Stretching zero-point energy of alanine

Consider the 7 bonds to hydrogen of alanine (SMILES C[C@H](N)C(=O)O), with the dihedrals C(also bonded to O and O)–C–N–(lone pair) near 180°, O(terminal)–C–C–N near 165° and O–C–O–H near 0°, leaving out all other motion: 1 is N–H (1.021 Å, a = 2.16 Å⁻¹); 2 is N–H (1.019 Å, a = 2.15 Å⁻¹); 3 is C–H (1.108 Å, a = 1.97 Å⁻¹); 4 is C–H (1.098 Å, a = 1.92 Å⁻¹); 5 is C–H (1.099 Å, a = 1.92 Å⁻¹); 6 is C–H (1.103 Å, a = 1.94 Å⁻¹); 7 is O–H (0.973 Å, a = 2.33 Å⁻¹). With Δrᵢ a bond's extension and aᵢ its Morse parameter, let xᵢ = aᵢΔrᵢ ∈ ℝ, pᵢ = −i∂/∂xᵢ and yᵢ = 1 − exp(−xᵢ). Wilson's kinetic matrix and B3LYP/def2-SVP force constants, rounded and without couplings under 0.4%, give symmetric matrices g and f. In cm⁻¹, H = p·gp + y·fy, with

p·gp = 83.7p₁² + 82.9p₂² + 70.4p₃² + 66.8(p₄² + p₅²) + 68.2p₆² + 96.5p₇² − 3p₁p₂ − 3.5p₄p₅ − 3.2p₄p₆ − 3.3p₅p₆,
y·fy = 37300y₁² + 38300y₂² + 32500y₃² + 37100y₄² + 36700y₅² + 34900y₆² + 36600y₇² + 290y₄y₆ + 320y₅y₆.

Bound its lowest eigenvalue E. All claims are about this model, not about experiment.

Bounds, including any figure marked "at least", are rounded outwards (lower ones down, upper ones up); within lower bounds, ε and d·η/2 are rounded up, and the bonds' energies down. The percentages below come from the printed numbers.

Uncoupled, each bond would be a Morse oscillator with energy √(gᵢᵢfᵢᵢ) − gᵢᵢ/4, in all 1745.9961 + 1761.1476 + 1495.0136 + 1557.5554 + 1549.0458 + 1525.7332 + 1855.2100 = 11489.7017. Since |2gᵢⱼpᵢpⱼ| ≤ ε(gᵢᵢpᵢ² + gⱼⱼpⱼ²) for ε = |gᵢⱼ|/√(gᵢᵢgⱼⱼ), and likewise for f, paying for the cross terms leaves the shares (0.981, 0.981, 1, 0.949, 0.948, 0.951, 1) of the gᵢᵢ and (1, 1, 1, 0.995, 0.995, 0.99, 1) of the fᵢᵢ. So E ≥ 1729.52 + 1744.53 + 1495.01 + 1513.89 + 1504.84 + 1480.75 + 1855.2 = 11323.74, and with one quantum in bond 6 the next level is at least 14187.96.

Completing a square with any vector field F(x) gives p·gp ≥ div F − F·g⁻¹F. Take F = N(y − η) for a matrix N with diagonal d, so that div F = Σdᵢ(1 − yᵢ), and put η = f⁻¹d/2. What remains is a quadratic form, and

E ≥ tr N − d·η/2 whenever f − Nᵀg⁻¹N ⪰ 0.

For N = diag(1750.8, 1765.8, 1512.6, 1537.7, 1529, 1511.3, 1879.3) that matrix has the pivots 666, 4.17, 0.586, 1660, 1120, 5.54, 1.36, and E ≥ 11486.5 − 130.57. The choice N = √(gf) makes the matrix vanish. Its trace is half the sum of the harmonic frequencies 3025.2, 3046.7, 3135.1, 3182.0, 3513.4, 3583.9, 3758.7, which before their rounding is at least 11622.4785. It has d = (1766.85, 1781.80, 1512.61, 1573.97, 1565.45, 1542.47, 1879.33) and η = (0.0237, 0.0233, 0.0233, 0.0211, 0.0212, 0.0219, 0.0257), whose unrounded values give d·η/2 ≤ 133.5172.

From above, take the product of exp(−bᵢ(1 − mᵢ)xᵢ + bᵢyᵢ), with b = (21.11, 21.49, 21.49, 23.57, 23.44, 22.62, 19.47) and means ⟨y⟩ = m = (0.0237, 0.0233, 0.0233, 0.0211, 0.0212, 0.0219, 0.0257). Its energy is 5678.00 (kinetic) + 5678.39 (variances) + 133.59 (m·fm). Ritz's method multiplies it by polynomials in y. Each distance below is to the best opposite bound, 11488.969070 or 11488.969072, relative to the anharmonic correction 133.5172.

method | bound | distance | time
N diagonal | ≥ 11355.93 | 99.6% | 30 ms
N on bonds that meet (15 entries) | ≥ 11488.9613 | 0.0058% | 20 ms
N full (49 entries) | ≥ 11488.9613 | 0.0058% | 10 ms
degree 0 (1 function) | ≤ 11490.0 | 0.77% | 30 ms
degree 2 (36 functions) | ≤ 11488.985 | 0.012% | 40 ms
degree 4 (330 functions) | ≤ 11488.969095 | 1.9×10⁻⁵% | 50 ms
degree 6 (1716 functions) | ≤ 11488.969072 | 1.5×10⁻⁶% | 80 ms

Temple's inequality, with the variance 0.001553 at degree 6 and the next level's bound 14187.96, gives E ≥ 11488.969070. That beats the full N. So 11488.969070 ≤ E ≤ 11488.969072 for alanine, and the uncoupled value is too high by at least 0.73.

Forcing some entries of N to zero, and maximizing its trace again, shows what the 5 kinds of pair with the largest |NᵢⱼNⱼᵢ| are worth; the loss is the fall in the lower bound. Couplings are relative to the geometric mean of the diagonal, and the correlation of the y's is the Ritz state's.

pairs | bonds | in g | in f | correlation | loss
(4,5) | C–H, C–H | −0.026 | 0 | −0.013 | 40
(1,2) | N–H, N–H | −0.018 | 0 | −0.009 | 31
(5,6) | C–H, C–H | −0.024 | 0.004 | −0.014 | 31
(4,6) | C–H, C–H | −0.024 | 0.004 | −0.014 | 30
(1,3) | N–H, C–H | 0 | 0 | 0.000 | <0.3

For other masses, recalculate the full N, and the Ritz value at degree 6 with b and m adapted to the new g. A deuteron on bond 1 makes g₁₁ = 44.71 and 11023.093 ≤ E ≤ 11023.102. A deuteron on bond 2 makes g₂₂ = 44.27 and 11018.793 ≤ E ≤ 11018.802. A deuteron on bond 3 makes g₃₃ = 37.97 and 11095.322 ≤ E ≤ 11095.330. A deuteron on bond 4 makes g₄₄ = 35.99 and 11077.600 ≤ E ≤ 11077.610. A deuteron on bond 5 makes g₅₅ = 35.99 and 11079.851 ≤ E ≤ 11079.861. A deuteron on bond 6 makes g₆₆ = 36.75 and 11086.190 ≤ E ≤ 11086.200. A deuteron on bond 7 makes g₇₇ = 51.13 and 10988.944 ≤ E ≤ 10988.953. In this model deuterium therefore prefers bond 7 (O–H), by at least 29 cm⁻¹.

Gaps and ratios use the printed bounds unless stated. Intermediate decimals and uncertified values are each rounded from full precision. The final lower bound is from Temple's inequality.